Lower bounds from spin-reflection positivity for a wheel with 8 spokes in the attractive Hubbard model

The nine sites have one orbital each, and the 16 bonds are 1–2–…–9, 1–8, 1–9, 2–9, 3–9, 4–9, 5–9, 6–9 and 7–9. The Hamiltonian is H = −t Σ hᵢⱼ + Σ εᵢnᵢ + U Σ nᵢ↑nᵢ↓, where hᵢⱼ = Σσ (c†ᵢσ cⱼσ + h.c.) hops along a bond. Here t = 1 and U = −2, so energies are in units of t. The site energy εᵢ is −2 on sites 1, 2, 3, 4, 5, 6, 7 and 8, and 0 elsewhere.

E(N) is the lowest energy of this finite lattice model with N electrons. We certify E(10) and its even neighbours.

Bounds are rounded outwards (lower ones down, upper ones up), unless marked ≈. Differences and percentages come from the printed numbers, and errors marked < are rounded up.

Every multiplet of 10 electrons has a state with five of each spin. Its amplitudes form a 126×126 matrix W, indexed by the up and down occupations a and b. H acts as L(W) = TW + WT + D∘W, where T is the one-body operator for five spinless fermions, ∘ multiplies entries and D(a, b) = −2a·b. So D is minus a Gram matrix.

Replacing a Hermitian W by |W| can't raise that term and changes no other, so some lowest state has W₀ ⪰ 0 (Lieb). If W ≻ 0 and L(W) ⪰ eW, then E(10) tr(W₀W) = tr(W₀L(W)) ≥ e tr(W₀W). This matrix form of Barta's bound needs only 126×126 factorizations for 15,876 amplitudes. The one-electron levels are −5.464, −3.414 (twice), −2 (twice), −0.586 (twice), 0 and 1.464. W = 1 has L(W) = 2T − 10, so the lowest five give e ≈ 2×(−16.292) − 10 = −42.584. The best determinant found gives −38.43711 and a converged Lanczos vector −38.90931. Errors below are measured from the latter, as shares of the correlation energy between the two, 0.47220.

The matrix exp(−βT) is a number-projected BCS state, and multiplying its entries by exp(−gD), a Gutzwiller factor, keeps it positive. With tr W² = 1 and δ = 10⁻⁷ added to the diagonal, the largest e and the Rayleigh quotient bracket E(10) (a dash is below −100):

β | g = 0 | g = 0.05 | g = 0.1 | g = 0.2 | g = 0.3
0.3 | [−40.3, −35.8] | [−40.4, −35.4] | [−40.5, −35.1] | [−40.8, −34.3] | [−41.0, −33.5]
0.5 | [−42.2, −37.5] | [−39.77, −37.3] | [−39.82, −37.1] | [−40.1, −36.4] | [−40.5, −35.7]
0.7 | [–, −38.23] | [−40.8, −38.18] | [−39.45, −38.05] | [−39.73, −37.5] | [−40.1, −36.8]
1.5 | [–, −38.58] | [−67, −38.76] | [−44.3, −38.854] | [−39.63, −38.76] | [−39.53, −38.36]
3 | [–, −38.43] | [−79, −38.65] | [−62, −38.78] | [−55, −38.814] | [−54, −38.53]
10 | [–, −38.40] | [–, −38.62] | [–, −38.76] | [–, −38.79] | [–, −38.52]

The best lower bound here, at β = 0.7 and g = 0.1, errs by 115%, and the best upper bound, at β = 1.5 and g = 0.1, by 12%. The latter state's own lower bound is worse than that of W = 1. Lanczos vectors grown from W = 1 needn't be positive, so δ is tuned for their lower bounds.

steps | least eigenvalue of W | δ | E(10) ≥ | error | E(10) ≤ | error
4 | −0.03 | 0.1 | −40.25 | 284% | −37.221 | 358%
8 | −0.008 | 0.1 | −39.30 | 83% | −38.842 | 14%
12 | −3×10⁻⁴ | 0.01 | −39.007 | 21% | −38.90896 | 0.074%
16 | 5×10⁻⁵ | 10⁻⁴ | −38.9163 | 1.5% | −38.90931 | <0.003%

After 45 Lanczos steps, W's eigenvalues begin 0.943, 0.153, 0.153, 0.112 and 0.112. With δ = 10⁻⁷ it proves −38.90932 ≤ E(10) ≤ −38.90931, in 0.03 s. Other sectors go the same way.

N | size of W | free electrons | E(N) ≥ | E(N) ≤ | E(N) − E(N − 2)
4 | 36 | −17.756 | −19.2023 | −19.2022 | –
6 | 84 | −24.584 | −27.0379 | −27.0378 | [−7.8357, −7.8355]
8 | 126 | −28.584 | −33.1146 | −33.1145 | [−6.0768, −6.0766]
10 | 126 | −32.584 | −38.9094 | −38.9093 | [−5.7949, −5.7947]
12 | 84 | −33.756 | −42.9883 | −42.9882 | [−4.0790, −4.0788]
14 | 36 | −34.928 | −46.8843 | −46.8842 | [−3.8961, −3.8959]

So at N = 10 the next pair costs 1.7157 to 1.7161 more than the last, against 2.828 for free electrons.